Stability against breakup of p p K⁻ K⁻

Four point charges move in continuous three-dimensional space, with H = Σ pᵢ²/2mᵢ + Σᵢ<ⱼ qᵢqⱼ/rᵢⱼ and ħ = 1. Particles 1 to 4 are p, p, K⁻, K⁻, with charges +1, +1, −1, −1 and masses 8.88, 8.88, 4.672, 4.672 in muon masses, so that energies are in muonic hartree. Only Coulomb forces act, and nothing decays. E is the bottom of the spectrum, at zero total momentum, with identical particles symmetric in space. Labels such as 13 name groups of particles. Is there a bound state, and by how much?

All bounds are rounded outwards (lower ones down, upper ones up), with T and the required −V rounded up. Percentages come from the printed numbers and, except the first trial function's, are rounded down.

By the HVZ theorem the continuum starts at the lowest breakup into two fragments. A trial energy proves binding only against lower bounds on those. A fragment with no attraction counts as 0, and a pair with attraction −g/r and ν = 1/mᵢ + 1/mⱼ has −g²/(2ν). Triples are bounded below by a verified local energy (Barta) or by their pairs. Upper bounds come from Gaussians or from their own breakups. Rounded outwards:
13 (p K⁻), 14, 23, 24: g = 1, ν = 1/8.88 + 1/4.672, energy [−1.5307, −1.5306]
123 (p p K⁻), 124: [−1.6297, −1.6180], at least 5.7% below its pair 13
134 (p K⁻ K⁻), 234: [−1.6115, −1.5997], at least 4.5% below its pair 13

The breakups, up to symmetry, are:
fragments | their charges | energy
13 + 24 | 0, 0 | [−3.0614, −3.0612]
123 + 4 | +1, −1 | [−1.6297, −1.6180]
134 + 2 | −1, +1 | [−1.6115, −1.5997]
12 + 34 | +2, −2 | 0
The lowest is 13 + 24.

A first trial function is exp(−Σ aᵢⱼrᵢⱼ²), with a₁₃ = a₁₄ = a₂₃ = a₂₄ = 1.1 and the rest zero. Its kinetic energy is (3/2)Σaν ≈ (3/2)(4 × 1.1 × 0.3267) ≈ 2.16. Each ⟨1/r⟩ is √(8/(πΩ)), where Ω is the pair's resistance in a network of conductances aᵢⱼ: Ω₁₂ = 0.9091, Ω₁₃ = Ω₁₄ = Ω₂₃ = Ω₂₄ = 0.6818, Ω₃₄ = 0.9091. The potential energy is 1.674 − 4 × 1.933 + 1.674 ≈ −4.38. The total, about −2.22, is 27% short of −3.0614.

Sums of such Gaussians, symmetrized and with every aᵢⱼ locally optimized as a random search adds terms, under a growing cap on their widths, give in ball arithmetic the upper bounds U. Margins are relative, and rounded down.
Gaussians | U | margin below −3.0614 | seconds
1 | −2.80 | −8.54% | 0.04
3 | −3.06 | −0.0458% | 0.1
8 | −3.15 | 2.89% | 0.4
20 | −3.1697 | 3.53% | 1.4
60 | −3.1727 | 3.63% | 3.9
200 | −3.1728 | 3.63% | 16

U first passes −3.0614 with eight Gaussians. The system is bound, by at least 0.111. A separate comparison with the clamped-nuclei curve of H₂ gives E ≥ −3.491, so the binding energy is at most 0.430.

In the last trial state (⟨1/r⟩ is rounded so as to raise the energy, and ⟨r⟩ is uncertified):
pairs | qᵢqⱼ | ⟨1/r⟩ | ⟨r⟩ | ⟨r⟩ of the pair alone
12 | +1 | 1.4144 | 0.919 | –
13, 14, 23, 24 | −1 | 2.2811 | 0.712 | 0.490
34 | +1 | 1.3647 | 0.973 | –
Its potential energy is thus V ≤ −6.3453, and its kinetic energy is found to be T ≤ 5.0413/m₁ + 5.0413/m₂ + 4.7596/m₃ + 4.7596/m₄. For other masses the same state, best dilated, gives E ≤ −V²/(4T). That proves binding if it's below each breakup whose fragments don't have opposite charges, since a 1/r tail binds any that do. For example:
change | T | E ≤ | those breakups ≥ | verdict
m₁ × 0.8 | 3.3149 | −3.036 | −2.940 (13 + 24) | bound
m₁ × 1.25 | 3.0594 | −3.290 | −3.175 (13 + 24) | bound
m₃ × 0.8 | 3.4277 | −2.936 | −2.846 (13 + 24) | bound
m₃ × 1.25 | 2.9692 | −3.390 | −3.293 (13 + 24) | bound
m₁ and m₂ × 0.8 | 3.4568 | −2.911 | −2.819 (13 + 24) | bound
m₁ and m₂ × 1.25 | 2.9459 | −3.416 | −3.289 (13 + 24) | bound
m₃ and m₄ × 0.8 | 3.6824 | −2.733 | −2.631 (13 + 24) | bound
m₃ and m₄ × 1.25 | 2.7655 | −3.639 | −3.524 (13 + 24) | bound
At the original masses it's enough that −V ≥ 6.2335 > √(4 × 3.1730 × 3.0614). The repulsions add up to at most 2.780 and can only raise thresholds, so they could all be 4.0% stronger.

Suppose that only one level of the trial state's symmetry lay below ρ = −3.0614, which isn't proved. With the state's variance of 0.0854 and ρ − U ≥ 0.111, Temple's inequality would give E ≥ −3.1728985 − 0.0854/0.111 ≥ −3.943, no better than −3.491. A further calculation, which weights the residual by the inverse kinetic energy (Lehmann and Goerisch), would give −3.173128. Without the hypothesis, this shows only that some level lies between that value and ρ.